One electron in CLi₂¹¹⁺, with neighbouring nuclei 1.65 bohr apart

Nuclei of charges 3, 6 and 3 are fixed in that order on a line, 1.65 bohr apart. In atomic units and in the continuum, an electron has h = −∇²/2 − Σ Zₖ/rₖ. Bound its lowest level E.

Final and intermediate bounds are rounded outwards (lower ones down, upper ones up), with their coefficients rounded in the safe direction. Gaps come from the printed bounds.

1. The united atom. With kinetic shares 1/4, 1/2, 1/4, h is an average of atoms of charge 12, so E ≥ −12²/2 = −72.

2. A ball around each nucleus. For any vector field F, −∇² ≥ div F − F². Take F outward, of size Z(1 − x²) with x = r/a, in disjoint balls of radius a, and zero outside. In a ball that leaves the potential −W, with W ≤ Z²(1 − x²)²/2 + 2Zx/a + Σ Zₖ/(dₖ − ax), summed over the other nuclei at distances dₖ. That sum is convex, so it lies below its chord. The resulting quartic is convex for x ≥ 0.6, and below that x² − x⁴/2 ≥ 0.82x². Outside the balls the attraction is harmonic, so it peaks on a surface, where it's below W. Hence E ≥ −max W.
Nuclei 1 and 3, a = 0.66: the chord runs from 6/1.65 + 3/3.3 ≤ 4.546 to 6/0.99 + 3/2.64 ≤ 7.197, so
W ≤ 9.046 + 11.75x − 9x² + 9x⁴/2 ≤ max(9.046 + 0.6·11.75 − 0.36·7.38, 16.296) ≤ 16.30.
Nucleus 2, a = 0.99: the chord runs from 6/1.65 ≤ 3.637 to 6/0.66 ≤ 9.091, so
W ≤ 21.637 + 17.58x − 36x² + 18x⁴ ≤ max(21.637 + 17.58²/(4·29.52), 21.217) ≤ 24.26.
So E ≥ −24.26.

3. A trial state. Put e^(−s) at nucleus 2, with s = 6r. Its kinetic energy is (1/2)·6², and its potential is 6·v(s), with v = 1/s − (1/s + 1)e^(−2s).
Charge 6 at the centre: v = 1.
Charge 6 at distance 1.65: s = 9.9 and v ≥ 0.10101.
So E ≤ (1/2)·6² − 6·(6 + 6·0.10101) ≤ −21.63.

Result: −24.26 ≤ E ≤ −21.63. Relative to the trial state's total binding, 21.63, the gaps are 233% (united atom) and 12.2% (balls). The nuclei repel by 36/1.65 + 9/3.3 ≥ 24.54, so the total is at least 0.28, above the −18 of separated nuclei.

Second case. Nuclei of charges 3, 6 and 3 are fixed in that order on a line, 2 bohr apart.

1. The united atom. As in the last case.

2. A ball around each nucleus.
Nuclei 1 and 3, a = 0.8: the chord runs from 6/2 + 3/4 = 3.75 to 6/1.2 + 3/3.2 ≤ 5.938, so
W ≤ 8.25 + 9.688x − 9x² + 9x⁴/2 ≤ max(8.25 + 0.6·9.688 − 0.36·7.38, 13.438) ≤ 13.44.
Nucleus 2, a = 1.2: the chord runs from 6/2 = 3 to 6/0.8 = 7.5, so
W ≤ 21 + 14.5x − 36x² + 18x⁴ ≤ max(21 + 14.5²/(4·29.52), 17.5) ≤ 22.79.
So E ≥ −22.79.

3. A trial state. Put e^(−s) at nucleus 2, with s = 6r. Its kinetic energy is (1/2)·6², and its potential is 6·v(s), with v = 1/s − (1/s + 1)e^(−2s).
Charge 6 at the centre: v = 1.
Charge 6 at distance 2: s = 12 and v ≥ 0.083333.
So E ≤ (1/2)·6² − 6·(6 + 6·0.083333) ≤ −20.99.

Result: −22.79 ≤ E ≤ −20.99. Relative to the trial state's total binding, 20.99, the gaps are 243% (united atom) and 8.6% (balls). The nuclei repel by 36/2 + 9/4 = 20.25, so the total is at least −2.54, above the −18 of separated nuclei.

Third case. Nuclei of charges 3, 6 and 3 are fixed in that order on a line, 3 bohr apart.

1. The united atom. As in the last case.

2. A ball around each nucleus.
Nuclei 1 and 3, a = 1.35: the chord runs from 6/3 + 3/6 = 2.5 to 6/1.65 + 3/4.65 ≤ 4.282, so
W ≤ 7 + 6.227x − 9x² + 9x⁴/2 ≤ max(7 + 6.227²/(4·7.38), 8.727) ≤ 8.73.
Nucleus 2, a = 1.65: the chord runs from 6/3 = 2 to 6/1.35 ≤ 4.445, so
W ≤ 20 + 9.718x − 36x² + 18x⁴ ≤ max(20 + 9.718²/(4·29.52), 11.718) ≤ 20.80.
So E ≥ −20.8.

3. A trial state. Put e^(−s) at nucleus 2, with s = 6r. Its kinetic energy is (1/2)·6², and its potential is 6·v(s), with v = 1/s − (1/s + 1)e^(−2s).
Charge 6 at the centre: v = 1.
Charge 6 at distance 3: s = 18 and v ≥ 0.055555.
So E ≤ (1/2)·6² − 6·(6 + 6·0.055555) ≤ −19.99.

Result: −20.8 ≤ E ≤ −19.99. Relative to the trial state's total binding, 19.99, the gaps are 260% (united atom) and 4.1% (balls). The nuclei repel by 36/3 + 9/6 = 13.5, so the total is at least −7.3, above the −18 of separated nuclei.